Pairing of 54 active spin-½ fermions in an evenly spaced ladder of 10-fold levels: quasi-spin bounds

The model keeps six levels at ε = 0, 1, 2, 3, 4, 5 (in model units), with room for 5, 5, 5, 5, 5, 5 time-reversed pairs. Of the 54 spin-½ fermions, one in level 4 and one in level 6 stay unpaired (seniority 2), and their fixed energy 8 is left out. With p_j pairs in level j, and S₊ = Σ S_j₊ creating a pair in any state,
H = 2 p₂ + 4 p₃ + 6 p₄ + 8 p₅ + 10 p₆ − G S₊S₋, G = 0.2.
Bound the lowest energy E in this sector.

Bounds are rounded outwards (lower ones down, upper ones up), and the terms that go into them to the safe side. Gaps come from the printed numbers, unless stated otherwise.

Blocking leaves Ω = 5, 5, 5, 4, 5, 4 places for 26 pairs. The levels are quasi-spins 5/2, 5/2, 5/2, 2, 5/2, 2, with S_j₊S_j₋ = p_j(Ω_j − p_j + 1). The Fermi sea p = (5, 5, 5, 4, 5, 2) gives E ≤ 114 − 0.2·(5·1 + 5·1 + 5·1 + 4·1 + 5·1 + 2·3) = 108. The total quasi-spin is ≤ 14, so its Casimir gives S₊S₋ ≤ 26·3 = 78 and E ≥ 114 − 0.2·78 = 98.4. The state φ that attains 78 fills each level to 13/14, and has energy (13/14)·134 − 15.6 ≤ 108.829.

Schur complement. The state φ draws 26 of 28 places without replacement, so its energy variance is (26·2/27)·[964/28 − (134/28)²] ≤ 22.1973. Orthogonal to φ the quasi-spin is ≤ 13, so S₊S₋ ≤ 25·2 and H ≥ 114 − 0.2·50 = 104. With φ's energy rounded down, the lower root of (108.8285 − E)(104 − E) = 22.1973 gives E ≥ 101.120.

Hole pairs as bosons. The full levels have Σ 2ε_jΩ_j = 134, and S₊S₋ = S₋S₊ + 24. Since Ω_j − p_j ≥ S_j₋S_j₊/Ω_j, Cauchy–Schwarz shows that each of the 2 missing pairs takes away at most z, for any z > 10 with G Σ Ω_j/(z − 2ε_j) ≤ 1. At z = 12.3246 that sum is 0.2·(5/12.3246 + 5/10.3246 + 5/8.3246 + 4/6.3246 + 5/4.3246 + 4/2.3246) < 1, so E ≥ 134 − 4.8 − 2·12.3246 ≥ 104.550.

Cauchy–Schwarz. Here the hole ordering S₊S₋ = S₋S₊ + 24 does better. With weights w = 0.0834, 0.1001, 0.1252, 0.1336, 0.2507, 0.307 of sum 1, S₋S₊ ≤ Σ S_j₋S_j₊/w_j, so H ≥ Σ f_j(p_j) − 4.8 with convex f_j:
f₁ = −(0.2/0.0834)(p + 1)(5 − p), increments −7.194, −2.398, 2.398, 7.194, 11.990
f₂ = 2 p − (0.2/0.1001)(p + 1)(5 − p), increments −3.994, 0.002, 3.998, 7.994, 11.990
f₃ = 4 p − (0.2/0.1252)(p + 1)(5 − p), increments −0.792, 2.403, 5.597, 8.792, 11.987
f₄ = 6 p − (0.2/0.1336)(p + 1)(4 − p), increments 3.006, 6.000, 8.994, 11.988
f₅ = 8 p − (0.2/0.2507)(p + 1)(5 − p), increments 5.607, 7.202, 8.798, 10.393, 11.989
f₆ = 10 p − (0.2/0.307)(p + 1)(4 − p), increments 8.697, 10.000, 11.303, 12.606
The 26 smallest increments end at 11.990 (next: 11.990) and give p = (4, 5, 5, 4, 5, 3), so E ≥ −11.9905 + 10 + 20 + 24 + 40 + 27.3941 − 4.8 ≥ 104.603.

Barta. No off-diagonal element of H is positive, so E is at least the least local energy Hψ/ψ of any ψ > 0. With the amplitude Π x_j^p_j on each placement of the 26 pairs, Hψ/ψ = Σ 2ε_j p_j − G[26 + (Σ p_j/x_j)(Σ (Ω_j − p_j) x_j)]. For x = 1, 0.838, 0.675, 0.513, 0.351, 0.189, the five lowest of the 21 fillings p and the highest are
(5, 5, 5, 4, 5, 2): 114 − 0.2·(26 + 50.9983·0.378) ≥ 104.944
(5, 5, 5, 4, 3, 4): 118 − 0.2·(26 + 55.8823·0.702) ≥ 104.954
(5, 3, 5, 4, 5, 4): 130 − 0.2·(26 + 59.1937·1.676) ≥ 104.958
(5, 5, 5, 2, 5, 4): 122 − 0.2·(26 + 57.6817·1.026) ≥ 104.963
(3, 5, 5, 4, 5, 4): 134 − 0.2·(26 + 59.5804·2) ≥ 104.967
(4, 5, 5, 4, 5, 3): 124 − 0.2·(26 + 55.2893·1.189) ≥ 105.652
So E ≥ 104.944.

The projected BCS state (S₁₊ + 0.83 S₂₊ + 0.67 S₃₊ + 0.5 S₄₊ + 0.34 S₅₊ + 0.18 S₆₊)²⁶|blocked⟩/26! has a squared norm of about 4.80×10⁻¹², the t²⁶ coefficient of (1 + t)⁵ (1 + 0.6889 t)⁵ (1 + 0.4489 t)⁵ (1 + 0.25 t)⁴ (1 + 0.1156 t)⁵ (1 + 0.0324 t)⁴. It has ⟨p⟩ ≈ 4.95, 4.92, 4.88, 3.83, 4.55, 2.87 and, from unrounded values, Σ 2ε_j⟨p_j⟩ ≤ 117.44478 and ⟨S₊S₋⟩ ≥ 61.81546, so E ≤ 117.44478 − 0.2·61.81546 ≤ 105.0817. Barta's least and greatest local energies Hψ/ψ for a converged ψ > 0 (21 components, 20 ms) give 105.0794 ≤ E ≤ 105.0795, with ⟨p⟩ ≈ 4.95, 4.92, 4.88, 3.83, 4.54, 2.88. That upper bound is a gain of 2.9205 on the sea, of which this projected state misses 0.075%.

The column G = 0.2 gives the gap from each lower bound above to 105.0795, as a share of that gain. The other two use their own gains, and retuned, unrounded bounds.
method | G = 0.05 | G = 0.2 | G = 0.8 | time
Casimir | 2166% | 229% | 33% | <1 ms
Schur | 2742% | 136% | 2.2% | <1 ms
bosons | 121% | 18% | 5.7% | 0.2 s
Cauchy–Schwarz | 0.33% | 16% | 5.7% | 70 ms
Barta | 27% | 4.6% | 0.13% | 40 ms